H in a trap and in an electric field of 10: a short moment bootstrap, with its complete proof

An electron moves at distance r from a nucleus of charge 1 fixed at the origin. A harmonic trap of frequency 5 is centred on the origin. An electric field of 10 is parallel to z. E is the ground-state energy. In atomic units
  H = −∇²/2 + V, with V = −1/r + 10z + 25r²/2.
A large variational calculation gives E ≈ 3.33724 (computed). The task is to bound E from both sides without a basis set, by a proof that can be checked by hand.

The configurations are |z| ≤ r. The lowest state is unique and has no nodes, so it is a function of r and z. With Δ = ∇²,
  |∇r|² = 1, |∇z|² = 1, ∇r·∇z = z/r, Δr = 2/r, Δz = 0.

Let ψ be the lowest state, ⟨X⟩ the mean of X with weight |ψ|², and g = ∇ ln ψ. For any function f, ⟨f(H − E)⟩ = 0, which after integrating by parts reads
  ⟨f|g|²/2 + f(V − E) − Δf/4⟩ = 0.
For any vector field Y, integrating by parts gives
  ⟨Y·g + div Y/2⟩ = 0,
where div(h∇v) = ∇h·∇v + hΔv. Here Y and ∇f must stay bounded near the charges, have no jumps, and grow at most like a power, so that no boundary term is left. The bootstrap keeps a few of these identities, forgets that they come from a wave function, and allows any probability distribution of the configuration and of g that satisfies them. The bound is the lowest energy of any allowed distribution. An identity that this distribution already satisfies can't improve it alone. One that it violates may not either, if other distributions tie with it. To prove a bound, add the identities with multipliers, so that f and Y become sums, and κ multiplies the virial theorem, ⟨|g|²/2 − V′/2⟩ = 0, where V′ is the derivative of V with respect to a dilation, which multiplies each term by its degree in length. Completing the square in g gives
  ⟨f(V − E) − κV′/2 − Δf/4 + div Y/2 − |Y|²/(2(f + κ))⟩ ≤ 0, provided that f ≥ 0 and f + κ ≥ 0.
So if the function in these brackets is nowhere negative with E₀ in place of E, then (E − E₀)⟨f⟩ ≥ 0, and E ≥ E₀. “Proved” means that this was verified rigorously for all configurations by Bernstein subdivision. Proved bounds are rounded outwards. Limits are for ε → 0⁺, and a vanishing probability can still add to a mean that is large there. The distributions are rounded, so they meet even the kept identities only to within about 3% of their terms.

Each round scans a list of 18 simple identities for single additions, taking each f with its matching Y. It also looks for groups, by adding all the identities up to some degree and, if they gain, dropping the least useful in turn. It sets aside additions that gain too little, are numerically doubtful, or would bring more than 6 new identities or 9 in all. Of the rest it keeps the one with the largest estimate of ln(old gap/new gap)/(n + 1), even if another has a better bound. Here n is the number of identities added, and the gap is to the computed E. Any other additions shown are picked afterwards, and only if their bounds are worse and don't nearly tie. The tests on the distributions also come afterwards, and play no part in the choice.

Start with (1) and (2):
  (1) f = 1: ⟨|g|²⟩/2 − ⟨1/r⟩ + 10⟨z⟩ + 25⟨r²⟩/2 − E = 0.
  (2) Y = ∇r: ⟨∇r·g⟩ + ⟨1/r⟩ = 0.
With f = 1 and Y = 2∇r, E ≥ −2 is proved.
The allowed distribution with the lowest energy is about this one (computed), which no wave function has:
  probability 1 at r = 0.53, z = −0.53 (along −z), with g = −2∇r

Round 1. Some of the candidate identities, tested on this distribution with E = −2:
  (3) Y = ∇z: ⟨∇z·g⟩ = 0.
    Here the left side is 2.00.
  (4) Y = r∇r: ⟨r∇r·g⟩ + 3/2 = 0.
    Here the left side is −1.06 + 1.50 ≈ 0.44.
  (5) Y = r∇z: ⟨r∇z·g⟩ + ⟨z/r⟩/2 = 0.
    Here the left side is 1.06 − 0.50 ≈ 0.56.
  (6) Y = z∇z: ⟨z∇z·g⟩ + 1/2 = 0.
    Here the left side is −1.06 + 0.50 ≈ −0.56.
  (7) The virial theorem, from ⟨[H, G]⟩ = 0 for the generator G of dilations: ⟨|g|²⟩/2 − ⟨1/r⟩/2 − 5⟨z⟩ − 25⟨r²⟩/2 = 0.
    Here the left side is 2.00 − 0.94 + 2.65 − 3.51 ≈ 0.20.
Adding identities to those kept so far would give (computed):
  (3): E ≥ 0.7
  (3) and (4): E ≥ 2.7
  (4): E ≥ −0.9
  (5): E ≥ −0.1
  (6): E ≥ −0.7
  (7): no gain (meaning under about 1% of what is left to gain)
Keep (3) and (4). With f = 1 and Y = (1.04 + 4r)∇r + 1.64∇z, E ≥ 2.64 is proved.

Round 2. Some of the candidate identities:
  (8) Y = z∇r: ⟨z∇r·g⟩ + 3⟨z/r⟩/2 = 0.
  (9) f = z: ⟨z|g|²⟩/2 − ⟨z/r⟩ + 10⟨z²⟩ + 25⟨r²z⟩/2 − E⟨z⟩ = 0.
Adding identities to those kept so far would give (computed):
  (8): E ≥ 2.82
  (8) and (9): E ≥ 2.82
  (5): E ≥ 2.99
  (7): no gain
Keep (5). With f = 1 and Y = (1 + 4.1r)∇r + (1.46 + 0.6r)∇z, E ≥ 2.98 is proved.

Round 3. Some of the candidate identities:
  (10) f = r²: ⟨r²|g|²⟩/2 − 3/2 − ⟨r⟩ + 10⟨r²z⟩ + 25⟨r⁴⟩/2 − E⟨r²⟩ = 0.
  (11) Y = r²∇r: ⟨r²∇r·g⟩ + 2⟨r⟩ = 0.
Adding identities to those kept so far would give (computed):
  (7): no gain
  (8): E ≥ 3.00
  (10) and (11): E ≥ 3.24
Keep (10) and (11). Leaving one of them out would give, for example (computed):
  (10) alone: no gain
With none left out, the optimum is near f = 1 + 0.324r² and Y = (1.11 + 2.99r + 3.11r²)∇r + (1.28 + 1.22r)∇z.
The search goes on, and adds identities in one more round. A short proof is then sought for each round in turn, from the last back, and this is the latest round that gives one. The best bound proved along the way, by Bernstein subdivision, is E ≥ 3.278, with f = 1 + 1.5r + 0.17r², Y = (2.013 + 4.04r + 9r²)∇r + (1.388 + 3.97r)∇z and κ = 0.3.

No short proof is found for E₀ = 3.23, so settle for E₀ = 3.2. Try larger and larger scales for the multipliers, rounding them to whole numbers one at a time and optimizing the rest again. The shortest proof found has f = 60 + 19r² and Y = (67 + 177r + 186r²)∇r + (77 + 72r)∇z. Then
  Δf = 114
  div Y = 134/r + 531 + 72z/r + 744r
  |Y|² = (67 + 177r + 186r²)² + (77 + 72r)² + 2z(67 + 177r + 186r²)(77 + 72r)/r
  U = f(V − E₀) − Δf/4 + div Y/2 = 7/r + 45 + 36z/r + 353r + 600z + 689.2r² + 190r²z + 237.5r⁴
No term of f is negative, so it remains to show that 2fU ≥ |Y|². Multiply by D = 5r, which is positive:
  2DU = 70 + 450r + 360z + 3530r² + 6000rz + 6892r³ + 1900r³z + 2375r⁵
  D|Y|² = 52090r + 51590z + 174030r² + 184530rz + 307185r³ + 270660r²z + 329220r⁴ + 133920r³z + 172980r⁵
  N = D(2fU − |Y|²) = 4200 − 25090r − 29990z + 39100r² + 175470rz + 114885r³ − 263820r²z − 262150r⁴ + 94080r³z + 100468r⁵ + 36100r⁵z + 45125r⁷
Put z = 2rv − r, with r ≥ 0 and 0 ≤ v ≤ 1. Then
  N = 4200 + 4900r − 136370r² − 59980rv + 378705r³ + 350940r²v − 356230r⁴ − 527640r³v + 100468r⁵ + 188160r⁴v − 36100r⁶ + 45125r⁷ + 72200r⁶v
    = (1 − v)N₁ + vN₂
  N₁ = 4200 + 4900r − 136370r² + 378705r³ − 356230r⁴ + 100468r⁵ − 36100r⁶ + 45125r⁷
    Its terms come closest to cancelling near r = 0.89, so try simple squares, including some that are small there, and choose among them by linear programming:
    = (350 + 2622r + 213r²)(6 − 19r + 13r²)²/3 + 1120r⁵(5 − 6r)² + 19100r⁴(1 − r)² + 165r³(2 − 3r²)² + 36r + 88r²/3 + 25r³/3 + 7r⁴/3 + 16r⁵ + r⁶ + 3320r⁷
  N₂ = 4200 − 55080r + 214570r² − 148935r³ − 168070r⁴ + 100468r⁵ + 36100r⁶ + 45125r⁷
    Its terms come closest to cancelling near r = 0.17, so try simple squares, including some that are small there, and choose among them by linear programming:
    = (261 + 310r + 135r² + 50r³)(4 − 29r + 30r²)² + 24 + 512r + 2189r² + 615r³ + 2095r⁴ + 2318r⁵ + 1600r⁶ + 125r⁷
In the final forms, every term is a product of squares and of factors that are nonnegative in the allowed ranges, so N ≥ 0 everywhere, and E ≥ 3.2.

For an upper bound, try ψ = P exp(−S), with S = αr and P a polynomial. With the parameters optimized (computed), a constant polynomial gives 5.581. Add up to three more terms, one at a time, for as long as each closes at least 5% of the gap to the computed E and leaves the working short.
For the first of them, eight candidates are tried. The best, and a few of those that do clearly worse, would give:
  z: 4.396
  r²: 4.870
  rz²: 5.462
  rz: 4.973
Keep z.
The other seven are tried for the next term, and are listed in the same way:
  r²z: 4.226
  r: 3.952
  rz²: 4.392
  rz: 4.237
  z²: 4.300
Keep r.
The other six are tried for the next term, and are listed in the same way:
  r²: 3.761
  r²z: 3.837
  rz: 3.724
  rz²: 3.952
Keep rz.

Take S = 9r/2 and P = 1 − 2z + 6r − 7rz. By the variational principle E ≤ ⟨WP² + |∇P|²/2⟩/⟨P²⟩, where ⟨X⟩ is now the mean of X with weight exp(−2S). Here
  W = V + ΔS/2 − |∇S|²/2 = 7/(2r) − 81/8 + 10z + 25r²/2
  P² = 1 + 12r − 4z + 36r² − 38rz + 4z² − 84r²z + 28rz² + 49r²z²
  |∇P|²/2 = 20 − 12z/r + 14r + 14z²/r − 84z + 49r²/2 + 147z²/2
Averaged over directions, z → 0, z² → r²/3 and z³ → 0. The radial integral has the weight r², with r from 0 to ∞. Every integrand is then a polynomial times an exponential, and ∫rⁿ exp(−kr) = n!/kⁿ⁺¹.
With the exact means, ⟨P²⟩ ≈ 12.195 and ⟨WP² + |∇P|²/2⟩ ≈ 45.618, which proves E ≤ 3.741.

Together, 3.2 ≤ E ≤ 3.741, a window of 0.541.